A two-dimensional donor in a magnetic field, with a flux line: moment bounds

In effective atomic units H = ½(p + A)² − 1/r in the continuum plane, with A_φ = 2r + 0.25/r and no spin. Enclose E, the lowest level that goes as e^(imφ) with m = −1 and vanishes at the origin.

Bounds are rounded outwards (lower ones down, upper ones up). Gaps and percentages come from the printed numbers.

The radial potential is (9/32)/r² − 1/r − 1.5 + 2r². Without the charge, the lowest radial function is g = r^(3/4) exp(−r²), at 2. Write E = 2 − b. Then b > 0, and dropping the r² term gives b ≤ 3.82.

The true radial function ψ is positive, so μⱼ = ∫rʲgψ dr are moments of a positive measure. Testing the equation against rʲg gives (b + 2j)μⱼ₊₁ = μⱼ + ½j(j + 3/2)μⱼ₋₁. From μ₀ = 1,
  μ₁ = 1/b
  μ₂ = (μ₁ + (5/4)μ₀)/(b + 2) = (4 + 5b)/[4b(2 + b)]
  μ₃ = (μ₂ + (7/2)μ₁)/(b + 4) = (32 + 19b)/[4b(2 + b)(4 + b)]
  μ₄ = (μ₃ + (27/4)μ₂)/(b + 6) = (560 + 724b + 135b²)/[16b(2 + b)(4 + b)(6 + b)]
  μ₅ = (μ₄ + 11μ₃)/(b + 8) = (9008 + 7148b + 971b²)/[16b(2 + b)(4 + b)(6 + b)(8 + b)]
  μ₆ = (μ₅ + (65/4)μ₄)/(b + 10) = (327232 + 441472b + 121144b² + 8775b³)/[64b(2 + b)(4 + b)(6 + b)(8 + b)(10 + b)]

So every Hankel determinant of the moments is positive. Each is cleared of positive factors here, and solved within the interval left so far.
  μ₀μ₂ − μ₁²: −8 + 5b² > 0, so b ≥ 1.2649.
  μ₁μ₃ − μ₂²: 192 + 104b − 64b² − 25b³ > 0, so b ≤ 1.8680.
  3×3, from μ₀ to μ₄: 3584 − 6912b − 14912b² − 2176b³ + 5496b⁴ + 2468b⁵ + 275b⁶ > 0, so b ≥ 1.4744.
  3×3, from μ₁ to μ₅: 5607424 + 9981440b + 4467968b² − 2016832b³ − 2627392b⁴ − 959720b⁵ − 149340b⁶ − 8425b⁷ > 0, so b ≤ 1.5234.
  4×4, from μ₀ to μ₆: 34406137856 + 90072940544b + 56109563904b² − 47394226176b³ − 77468012544b⁴ − 28706201600b⁵ + 8956407808b⁶ + 11855131648b⁷ + 4765583552b⁸ + 1029278784b⁹ + 127304448b¹⁰ + 8475000b¹¹ + 235125b¹² > 0, so b ≥ 1.4999.

To illustrate, take b a little off the final result. At b = 1.49, μ₁ to μ₆ are 0.671141, 0.550470, 0.528135, 0.566597, 0.671874 and 0.859797, and the matrix from μ₀ has pivots 1.00, 0.100, 0.0118 and −0.037. At b = 1.52, μ₁ to μ₇ are 0.657895, 0.542016, 0.515335, 0.555045, 0.653753, 0.839691 and 1.15008, and the matrix from μ₁ has pivots 0.658, 0.0688, 0.00259 and −0.28. So both are excluded.

Exact root isolation continues this, with abs(b) taken at the last upper bound:
last moment | degree in b | b ≥ | b ≤ | gap/abs(b) | seconds
μ₂ | 2 | 1.2 | 3.9 | 1.8 | <0.001
μ₃ | 3 | 1.26 | 1.87 | 0.41 | <0.001
μ₄ | 6 | 1.47 | 1.87 | 0.27 | 0.002
μ₅ | 7 | 1.474 | 1.524 | 0.033 | 0.002
μ₆ | 12 | 1.499 | 1.524 | 0.017 | 0.005
μ₇ | 14 | 1.4999 | 1.5042 | 0.0029 | 0.006
μ₈ | 20 | 1.5024 | 1.5042 | 0.0012 | 0.01
μ₉ | 22 | 1.50243 | 1.50279 | 2.4e-4 | 0.01
μ₁₀ | 30 | 1.50265 | 1.50279 | 9.3e-5 | 0.03
μ₁₁ | 33 | 1.502651 | 1.502681 | 2.0e-5 | 0.04
μ₁₂ | 42 | 1.502669 | 1.502681 | 8.0e-6 | 0.09
μ₁₃ | 45 | 1.5026696 | 1.5026720 | 1.6e-6 | 0.1
μ₁₄ | 56 | 1.50267119 | 1.50267200 | 5.4e-7 | 0.2
So 0.49732800 ≤ E ≤ 0.49732881. First-order theory gives b ≈ √2·Γ(5/4)/Γ(7/4) ≈ 1.395, which understates the binding by 7.2%.